Bound states of a network with five attractive vertices and two leads

The wires are AC, BD, DG, HK, JL of length 1; GH, GI of length 2; AB, CF, DE, HL, IJ, JK of length 3. Half-infinite leads start at C and F. A continuous ψ has the energy ∫ψ′² + Σαψ(vertex)², with α = −1 at A and I; α = −1/2 at B, K and L; α = 0 at D, E, H and J; α = 1 at F; α = 2 at G; α = 3 at C. Count the levels λ = −κ² below the continuum, and bound them.

Bounds on λ and κ are rounded outwards (lower ones down, upper ones up), and for the supersolution κ coth κℓ is rounded down and κ/sinh κℓ up. Percentages and factors come from the printed bounds, and are rounded up.

For given vertex values, named after the vertices, the least energy is approached with ψ linear on the wires and nearly constant on the leads:

A²/3 + 5B²/6 + 13C²/3 + 7D²/3 + E²/3 + 4F²/3 + 4G² + 11H²/6 − I²/6 + 5J²/3 + 5K²/6 + 5L²/6 − 2AB/3 − 2AC − 2BD − 2CF/3 − 2DE/3 − 2DG − GH − GI − 2HK − 2HL/3 − 2IJ/3 − 2JK/3 − 2JL
= (1/3)(E − D)² + (4/3)(F − C/4)² + (17/4)(C − 4A/17)² + (5/51)(A − 17B/5)² − (3/10)(B + 10D/3)² + (16/3)(D − 3G/16)² + (61/16)(G − 8H/61 − 8I/61)² − (85/366)(I + 24H/85 + 122J/85)² + (5/6)(K − 6H/5 − 2J/5)² + (299/510)(H − 12J/23 − 170L/299)² + (213/115)(J − 45L/71)² − (185/1846)L².

With three negative squares, there are exactly three negative levels.

Cutting every wire at its midpoint lowers all levels, and forcing ψ = 0 at a vertex's neighbours raises the lowest. Either way, each attractive vertex is left at the centre of a star, whose κ solves one equation.

vertex | cut star | pinned star
A | κ[tanh(κ/2) + tanh(3κ/2)] = 1, κ ≤ 0.816 | unbound: Σ1/ℓ = 4/3 ≥ 1
B, K, L | κ[tanh(κ/2) + tanh(3κ/2)] = 1/2, κ ≤ 0.538 | unbound: Σ1/ℓ = 4/3 ≥ 1/2
I | κ[tanh(κ) + tanh(3κ/2)] = 1, κ ≤ 0.714 | κ[coth(2κ) + coth(3κ)] = 1, κ ≥ 0.323

So −0.666 ≤ λ₁ ≤ −0.104.

For given vertex values, the least energy plus κ²∫ψ² is a quadratic form. Its matrix Q has the diagonal α + κ×(leads) + Σκ coth κℓ and the off-diagonals −κ/sinh κℓ. At κ = 0.45, (κ coth κℓ, κ/sinh κℓ) is (1.066, 0.968) for ℓ = 1; (0.628, 0.439) for ℓ = 2; (0.514, 0.251) for ℓ = 3. Rounded down and applied to (7, 8, 2, 7, 4, 1, 8, 9, 54, 16, 12, 17), Q gives

A: 0.580×7 − 0.251×8 − 0.968×2 = 0.116
B: 1.080×8 − 0.251×7 − 0.968×7 = 0.107
C: 5.030×2 − 0.968×7 − 0.251×1 = 3.033
D: 2.646×7 − 0.968×(8 + 8) − 0.251×4 = 2.03
E: 0.514×4 − 0.251×7 = 0.299
F: 1.964×1 − 0.251×2 = 1.462
G: 4.322×8 − 0.968×7 − 0.439×(9 + 54) = 0.143
H: 2.208×9 − 0.439×8 − 0.968×12 − 0.251×17 = 0.477
I: 0.142×54 − 0.439×8 − 0.251×16 = 0.14
J: 2.094×16 − 0.251×(54 + 12) − 0.968×17 = 0.482
K: 1.080×12 − 0.968×9 − 0.251×16 = 0.232
L: 1.080×17 − 0.251×9 − 0.968×16 = 0.613

Such a positive vector with no negative row (a supersolution) makes Q positive semidefinite, so λ₁ ≥ −0.2025. In general Q has one negative pivot for each level below −κ². Take the pivots from A to L.

At κ = 0.441 they are 0.572, 0.961, 3.18, 1.60, 0.468, 1.93, 3.68, 2.14, 0.078, 1.26, 0.541, 0.0026, and at 0.44 the negative one is L's −0.021, so −0.19449 ≤ λ₁ ≤ −0.19360.
At κ = 0.26 they are 0.421, 0.704, 1.64, 0.452, 0.197, 1.45, −0.728, 2.28, 0.213, 1.39, 0.396, 0.118, and at 0.259 the negative ones are G's −1.1 and L's −0.013, so −0.06760 ≤ λ₂ ≤ −0.06708.
At κ = 0.104 they are 0.348, 0.538, −0.061, 50.1, 0.342, 1.45, 3.97, 1.79, −0.213, 2.20, 0.263, 0.00064, and at 0.103 the negative ones are C's −0.071, I's −0.21 and L's −0.0011, so −0.01082 ≤ λ₃ ≤ −0.01060.

Against those upper bounds, κ² of the deepest cut stars overstates the binding energies by at most a factor of 3.5, a factor of 7.6 and a factor of 28, and the supersolution, with κ set just above the numerical ground state's, overstates the first by at most 4.6%.